Which solvable potential comes closest to a Cornell potential with a Gaussian contact term for strangeonium?

In the continuum in three dimensions, H = −2∇² + V(r), in GeV and GeV⁻¹, for two quarks of mass 0.5, with V(r) = −0.5/r + 0.18r − 0.6e^(−r²). With n radial nodes, bound the levels (n = 1, ℓ = 2), (n = 0, ℓ = 4), (n = 0, ℓ = 6) and (n = 2, ℓ = 3) by pointwise comparison with solvable potentials. Errors, in brackets, are relative to the kinetic energy.

Bounds are rounded outwards (lower ones down, upper ones up). Errors and the gap come from the printed numbers.

Let U be V plus the centrifugal term. If U − W ≥ c everywhere, min–max puts each level above c plus W's level, and U − W ≤ c puts it below. Each c is proved in interval arithmetic, for rounded parameters. Only some of the forms tried are listed. On each side the last is the best, leaving aside any that barely improves on a simpler one. Errors are measured from the middle of the node count's interval.

For n = 1, ℓ = 2, U = −0.5/r + 0.18r − 0.6e^(−r²) + 12/r², and a validated node count gives 2.1861 < E < 2.1862, with a kinetic energy near 0.780.
- The Coulomb form, W = 2[s(s − 1)/r² − b/r], has the level 2[−b²/(2n + 2s)²]. With s = 3 and b = 4.59: W = 12/r² − 9.18/r and U − W ≥ 2.4999, tightest at r ≈ 6.9. Adding 2[−(4.59/8)²] ≈ −0.6584 gives E ≥ 1.841 (44%).
- The Pöschl–Teller form, W = 2[α²s(s − 1)/sinh²(αr) − α²b(b + 1) sech²(αr)], has the level 2[−α²(b − s − 2n)²] if b > s + 2n. With α = 0.076, s = 2.75 and b = 16.1: W = 0.055594/sinh²(0.076r) − 3.18038112 sech²(0.076r) and U − W ≥ 3.663, tightest at r ≈ 3.7 and 10. Adding 2[−(0.076·11.35)²] ≈ −1.4882 gives E ≥ 2.174 (1.6%).
- From below, the search found no gain from moving s away from 3 in the Coulomb form.
- The oscillator form, W = 2[s(s − 1)/r² + b²r²], has the level 2[b(4n + 2s + 1)]. With s = 3 and b = 0.0732: W = 12/r² + 0.01071648r² and U − W ≤ 0.6974, tightest at r ≈ 8.7. Adding 2[0.0732·11] ≈ 1.6104 gives E ≤ 2.308 (16%).
- The trigonometric Rosen–Morse form, W = 2[s(s − 1)α²/sin²(αr) − bα cot(αr)], has the level 2[−b²/(2n + 2s)² + α²(n + s)²] inside a wall at π/α. With α = 0.15, s = 3.85 and b = 3.77: W = 0.4937625/sin²(0.15r) − 1.131 cot(0.15r) and U − W ≤ 1.4541, tightest at r ≈ 3.6 and 10. Adding 2[0.7275² − (3.77/9.7)²] ≈ 0.7564 gives E ≤ 2.211 (3.2%).
- From above, the search found no gain from moving s away from 3 in the oscillator form.
The gap is 4.7%. This is how far the two best curves lie from U:
r | 2.6 | 4 | 9 | 11 | 14
probability inside r | 2% | 14% | 49% | 82% | 99%
Pöschl–Teller, below | 0.0411 | 0.0023 | 0.0055 | 0.0012 | 0.0580
trigonometric Rosen–Morse, above | 0.0685 | 0.0046 | 0.0063 | 0.0070 | 0.2327

For n = 0, ℓ = 4, U = −0.5/r + 0.18r − 0.6e^(−r²) + 40/r², and a validated node count gives 2.26556 < E < 2.26557, with a kinetic energy near 0.797.
- Coulomb, with s = 5 and b = 6.14: W = 40/r² − 12.28/r and U − W ≥ 2.9123, tightest at r ≈ 8.1. Adding 2[−(6.14/10)²] ≈ −0.7540 gives E ≥ 2.158 (13%).
- Pöschl–Teller, with α = 0.064, s = 4.67 and b = 20.2: W = 0.1404018688/sinh²(0.064r) − 3.50814208 sech²(0.064r) and U − W ≥ 4.23849, tightest at r ≈ 6.4. Adding 2[−(0.064·15.53)²] ≈ −1.97575 gives E ≥ 2.2627 (0.36%).
- Oscillator, with s = 5 and b = 0.0731: W = 40/r² + 0.01068722r² and U − W ≤ 0.6997, tightest at r ≈ 8.7. Adding 2[0.0731·11] ≈ 1.6082 gives E ≤ 2.308 (5.3%).
- Trigonometric Rosen–Morse, with α = 0.12, s = 6.22 and b = 6.19: W = 0.93508992/sin²(0.12r) − 1.4856 cot(0.12r) and U − W ≤ 1.65116, tightest at r ≈ 6.2 and 10. Adding 2[0.7464² − (6.19/12.44)²] ≈ 0.61904 gives E ≤ 2.2702 (0.58%).

For n = 0, ℓ = 6, U = −0.5/r + 0.18r − 0.6e^(−r²) + 84/r², and a validated node count gives 2.82510 < E < 2.82511, with a kinetic energy near 0.975.
- Coulomb, with s = 7 and b = 9.7: W = 84/r² − 19.4/r and U − W ≥ 3.6889, tightest at r ≈ 10. Adding 2[−(9.7/14)²] ≈ −0.9601 gives E ≥ 2.728 (10%).
- Pöschl–Teller, with α = 0.051, s = 6.58 and b = 28.5: W = 0.1909987128/sinh²(0.051r) − 4.3735815 sech²(0.051r) and U − W ≥ 5.32276, tightest at r ≈ 12. Adding 2[−(0.051·21.92)²] ≈ −2.49949 gives E ≥ 2.8232 (0.20%).
- Oscillator, with s = 7 and b = 0.0661: W = 84/r² + 0.00873842r² and U − W ≤ 0.879, tightest at r ≈ 11. Adding 2[0.0661·15] ≈ 1.9830 gives E ≤ 2.862 (3.8%).
- Trigonometric Rosen–Morse, with α = 0.095, s = 8.74 and b = 9.82: W = 1.22103918/sin²(0.095r) − 1.8658 cot(0.095r) and U − W ≤ 2.0804, tightest at r ≈ 8.1 and 12. Adding 2[0.8303² − (9.82/17.48)²] ≈ 0.74759 gives E ≤ 2.8280 (0.30%).

For n = 2, ℓ = 3, U = −0.5/r + 0.18r − 0.6e^(−r²) + 24/r², and a validated node count gives 2.9568 < E < 2.9569, with a kinetic energy near 1.02.
- Coulomb, with s = 4 and b = 7.83: W = 24/r² − 15.66/r and U − W ≥ 3.303, tightest at r ≈ 9.2. Adding 2[−(7.83/12)²] ≈ −0.852 gives E ≥ 2.45 (50%).
- Pöschl–Teller, with α = 0.058, s = 3.7 and b = 24.4: W = 0.06721272/sinh²(0.058r) − 4.16974528 sech²(0.058r) and U − W ≥ 4.8176, tightest at r ≈ 4.5 and 14. Adding 2[−(0.058·16.7)²] ≈ −1.8764 gives E ≥ 2.941 (1.6%).
- Oscillator, with s = 4 and b = 0.0627: W = 24/r² + 0.00786258r² and U − W ≤ 0.987, tightest at r ≈ 12. Adding 2[0.0627·17] ≈ 2.132 gives E ≤ 3.12 (16%).
- Trigonometric Rosen–Morse, with α = 0.11, s = 5.49 and b = 6.9: W = 0.59653242/sin²(0.11r) − 1.518 cot(0.11r) and U − W ≤ 2.0566, tightest at r ≈ 4.7 and 14. Adding 2[0.8239² − (6.9/14.98)²] ≈ 0.9333 gives E ≤ 2.990 (3.3%).

By these comparisons, the step from (n = 1, ℓ = 2) up to (n = 0, ℓ = 4) is between 0.051 and 0.097, which proves their order.